Certified correlations of the spin-(½, 2, ½) Heisenberg distorted diamond chain

Each cell n ∈ ℤ has spins aₙ, bₙ and cₙ of lengths ½, 2 and ½ (ħ = 1), and

H = Σₙ [aₙ·bₙ + cₙ·aₙ₊₁ + 2 bₙ·cₙ + 0.5 (aₙ·cₙ + bₙ·aₙ₊₁)].

Bound the mean of O = bₙ·aₙ₊₁, averaged over n, in every ground state, and then other correlations.

Bounds are rounded outwards (lower ones down, upper ones up). Widths come from the printed bounds.

The spectrum of O runs from −1.5 to 1. A matrix-product state of bond dimension χ = 32 has energy at most U = −4.5751 per cell. A ground state of H is a trial state for H + tΣₙO, so if that operator's energy is at least L(t), then t⟨O⟩ ≥ L(t) − U.

For t = 0.25, that operator is the sum of the translates of

K = a₂·b₂ + c₁·a₂ + b₁·c₁ + b₂·c₂ + 0.5 a₂·c₂ + 0.75 b₁·a₂.

The lowest sectors of K begin at −4.050 for total spin ½, −4.419 for 3/2 and −4.8282 for 5/2. So ⟨O⟩ ≥ (−4.829 + 4.5751)/0.25 ≥ −1.016.

For t = −0.25, take

K = a₂·b₂ + c₁·a₂ + 1.75 b₁·c₁ + 0.25 b₂·c₂ + 0.5 a₂·c₂ + 0.25 b₁·a₂.

The lowest sectors of K begin at −4.335 for total spin ½, −4.371 for 3/2 and −4.428 for 5/2. So ⟨O⟩ ≤ (−4.428 + 4.5751)/(−0.25) ≤ −0.588.

Averaged over translations, any state's density matrix on the consecutive sites a₁, b₁, c₁, a₂, b₂, c₂, a₃, b₃ (written a₁…b₃) has equal marginals on its first and last five spins. Minimizing the energy over all such matrices, at round values of t picked with hindsight from the optimization below, gives:

t | L(t) | ⟨O⟩
−0.1 | −4.5045 | ≤ −0.706
−0.05 | −4.5390 | ≤ −0.722
−0.02 | −4.56118 | ≤ −0.696
0.02 | −4.59238 | ≥ −0.864
0.05 | −4.6170 | ≥ −0.838
0.1 | −4.6599 | ≥ −0.848

With t optimized for each side (in places only coarsely), and shown rounded, the interval closes as follows. Each row rests on separate certificates, which are not printed. At infinite t, H drops out, which leaves a bound on O alone, such as an end of its spectrum. Widths are fractions of the operator's spectral range.

best cluster tried of each length, by L(0) | L(0) | best t found (lower, upper) | ⟨O⟩ | width | time
a₁…a₂ | −4.87501 | ∞, −0.3174 | −1.5 to −0.555 | 38% | 0.05 s
b₁…c₂ | −4.597 | 0.235, −0.1934 | −1.013 to −0.598 | 17% | 0.5 s
a₁…c₂ | −4.587 | 0.161, −0.131 | −0.982 to −0.658 | 13% | 0.3 s
c₁…c₃ | −4.5817 | 0.114, −0.1006 | −0.927 to −0.680 | 9.9% | 0.3 s
a₁…b₃ | −4.5766 | 0.050, −0.050 | −0.837 to −0.722 | 4.6% | 11 s

Without any U, a₁…b₃ allows −1.5 to 1; with U = −3.12499 (χ = 1), −1.5 to 1; with U = −4.537 (χ = 2), −1.055 to −0.463; with U = −4.5737 (χ = 4), −0.862 to −0.698 (valid, but not optimal).

The same method bounds other means. The last two columns, from the density matrix that gives L(0) and from the trial state, are uncertified.

operator | spectral range | proved on a₁…b₃ | width | at L(0) | trial state
aₙ·bₙ | 2.5 | −1.447 to −1.406 | 1.6% | −1.428 | −1.430
cₙ·aₙ₊₁ | 1 | 0.104 to 0.134 | 3.0% | 0.120 | 0.119
bₙ·cₙ | 2.5 | −1.4999 to −1.4957 | 0.17% | −1.4986 | −1.4986
aₙ·cₙ | 1 | 0.2325 to 0.2414 | 0.89% | 0.2373 | 0.2377
bₙ·aₙ₊₁ | 2.5 | −0.837 to −0.722 | 4.6% | −0.780 | −0.771
cₙ·bₙ₊₁ | 2.5 | −0.468 to −0.373 | 3.8% | −0.421 | −0.417
aₙ·aₙ₊₁ | 1 | 0.142 to 0.174 | 3.2% | 0.158 | 0.153
bₙ·bₙ₊₁ | 10 | 2.656 to 2.863 | 2.1% | 2.762 | 2.731
cₙ·cₙ₊₁ | 1 | 0.056 to 0.084 | 2.8% | 0.070 | 0.070

These averages over n have consequences, such as the following. The spins aₙ and bₙ are entangled for at least some n, as −1.406 < −1, the limit for separable states. The term cₙ·aₙ₊₁ has a positive mean energy, at least 0.104. The spins bₙ and cₙ are entangled for at least some n, as −1.4957 < −1. The term 0.5 aₙ·cₙ has a positive mean energy, at least 0.116.